A particle in a wavy disc with the harmonics 2 and 4

A hard wall follows (0.8ρ cos t, ρ sin t), with ρ = 1 + 0.15 cos 2t − 0.05 cos 4t. Bound the lowest eigenvalue λ of the continuum −∇² inside.

Bounds, including those on the sums u and v, are rounded outwards (lower ones down, upper ones up). Percentages come from the printed bounds.

The area is 0.81π, so Faber–Krahn gives λ ≥ 7.139. In polar coordinates, these two sums solve −∇²ψ = k²ψ exactly, for k = 2.68 and 2.73:

u = J₀(2.68r) + 0.1 J₂(2.68r) cos 2θ − 1.3 J₄(2.68r) cos 4θ + 7.8 J₆(2.68r) cos 6θ − 150 J₈(2.68r) cos 8θ + 3300 J₁₀(2.68r) cos 10θ
v = J₀(2.73r) + 0.12 J₂(2.73r) cos 2θ − 1.2 J₄(2.73r) cos 4θ + 7.2 J₆(2.73r) cos 6θ − 130 J₈(2.73r) cos 8θ + 2700 J₁₀(2.73r) cos 10θ

Along the part of the wall that symmetry doesn't repeat, with each term rounded to three decimals and left out if that gives zero:

t | r, θ | u on the wall | v on the wall
0° | 0.880, 0.0° | 0.024 + 0.042 − 0.079 + 0.024 − 0.012 + 0.004 = 0.003 | 0.001 + 0.052 − 0.077 + 0.024 − 0.012 + 0.004 = −0.008
7.5° | 0.885, 9.3° | 0.017 + 0.040 − 0.064 + 0.014 − 0.003 = 0.004 | −0.006 + 0.049 − 0.063 + 0.014 − 0.003 = −0.009
15° | 0.900, 18.5° | −0.004 + 0.035 − 0.023 − 0.010 + 0.012 − 0.005 = 0.005 | −0.027 + 0.042 − 0.023 − 0.010 + 0.012 − 0.005 = −0.011
22.5° | 0.921, 27.4° | −0.032 + 0.025 + 0.031 − 0.029 + 0.013 = 0.008 | −0.055 + 0.031 + 0.030 − 0.030 + 0.013 = −0.011
30° | 0.940, 35.8° | −0.058 + 0.014 + 0.079 − 0.028 − 0.006 + 0.008 = 0.009 | −0.081 + 0.017 + 0.077 − 0.029 − 0.006 + 0.008 = −0.014
37.5° | 0.952, 43.8° | −0.073 + 0.002 + 0.102 − 0.005 − 0.021 + 0.002 = 0.007 | −0.096 + 0.002 + 0.100 − 0.005 − 0.021 + 0.002 = −0.018
45° | 0.951, 51.3° | −0.072 − 0.010 + 0.092 + 0.023 − 0.014 − 0.008 = 0.011 | −0.095 − 0.012 + 0.091 + 0.023 − 0.014 − 0.008 = −0.015
52.5° | 0.935, 58.5° | −0.051 − 0.020 + 0.057 + 0.033 + 0.006 − 0.005 = 0.020 | −0.074 − 0.025 + 0.056 + 0.034 + 0.006 − 0.005 = −0.008
60° | 0.906, 65.2° | −0.012 − 0.028 + 0.014 + 0.024 + 0.014 + 0.002 = 0.014 | −0.035 − 0.034 + 0.014 + 0.025 + 0.014 + 0.002 = −0.014
67.5° | 0.870, 71.7° | 0.038 − 0.034 − 0.022 + 0.008 + 0.009 + 0.004 = 0.003 | 0.015 − 0.041 − 0.021 + 0.008 + 0.009 + 0.004 = −0.026
75° | 0.835, 77.9° | 0.090 − 0.037 − 0.044 − 0.005 + 0.001 + 0.001 = 0.006 | 0.067 − 0.045 − 0.043 − 0.005 + 0.001 + 0.001 = −0.024
82.5° | 0.809, 84.0° | 0.128 − 0.038 − 0.054 − 0.012 − 0.004 − 0.001 = 0.019 | 0.105 − 0.047 − 0.053 − 0.012 − 0.004 − 0.001 = −0.012
90° | 0.800, 90.0° | 0.142 − 0.038 − 0.057 − 0.014 − 0.006 − 0.002 = 0.025 | 0.119 − 0.047 − 0.056 − 0.014 − 0.006 − 0.002 = −0.006

A fine grid with a bound on the second derivative proves u ≥ 0.0027 and v ≤ −0.0050 on the whole wall. As v(0) = 1, a nodal domain of v lies inside, so λ ≤ 2.73² = 7.4529. If u were negative somewhere inside, that nodal domain would have the level 2.68², and so by Faber–Krahn an area of at least 0.8051π. For r ≤ 0.1, |Jₘ(x)| ≤ (x/2)ᵐ/m! gives u ≥ J₀(0.268) − 0.001 > 0. The remaining area 0.8π is too small. So u is positive, and by Barta λ ≥ 2.68² = 7.1824. Linear programs for the coefficients, which must leave a margin for the gaps in the grid, give:

highest order | lower | upper | gap/upper | time
0 | 6.36 | 9.04 | 30% | 0.2 s
2 | 6.37 | 8.25 | 23% | 0.3 s
4 | 6.98 | 7.59 | 8.0% | 0.3 s
8 | 7.19 | 7.40 | 2.8% | 0.5 s
14 | 7.264 | 7.320 | 0.77% | 0.7 s
22 | 7.284 | 7.299 | 0.21% | 0.9 s
34 | 7.2897 | 7.2938 | 0.056% | 1.3 s

The best lower bound, 7.2897, beats Faber–Krahn by 2.1%.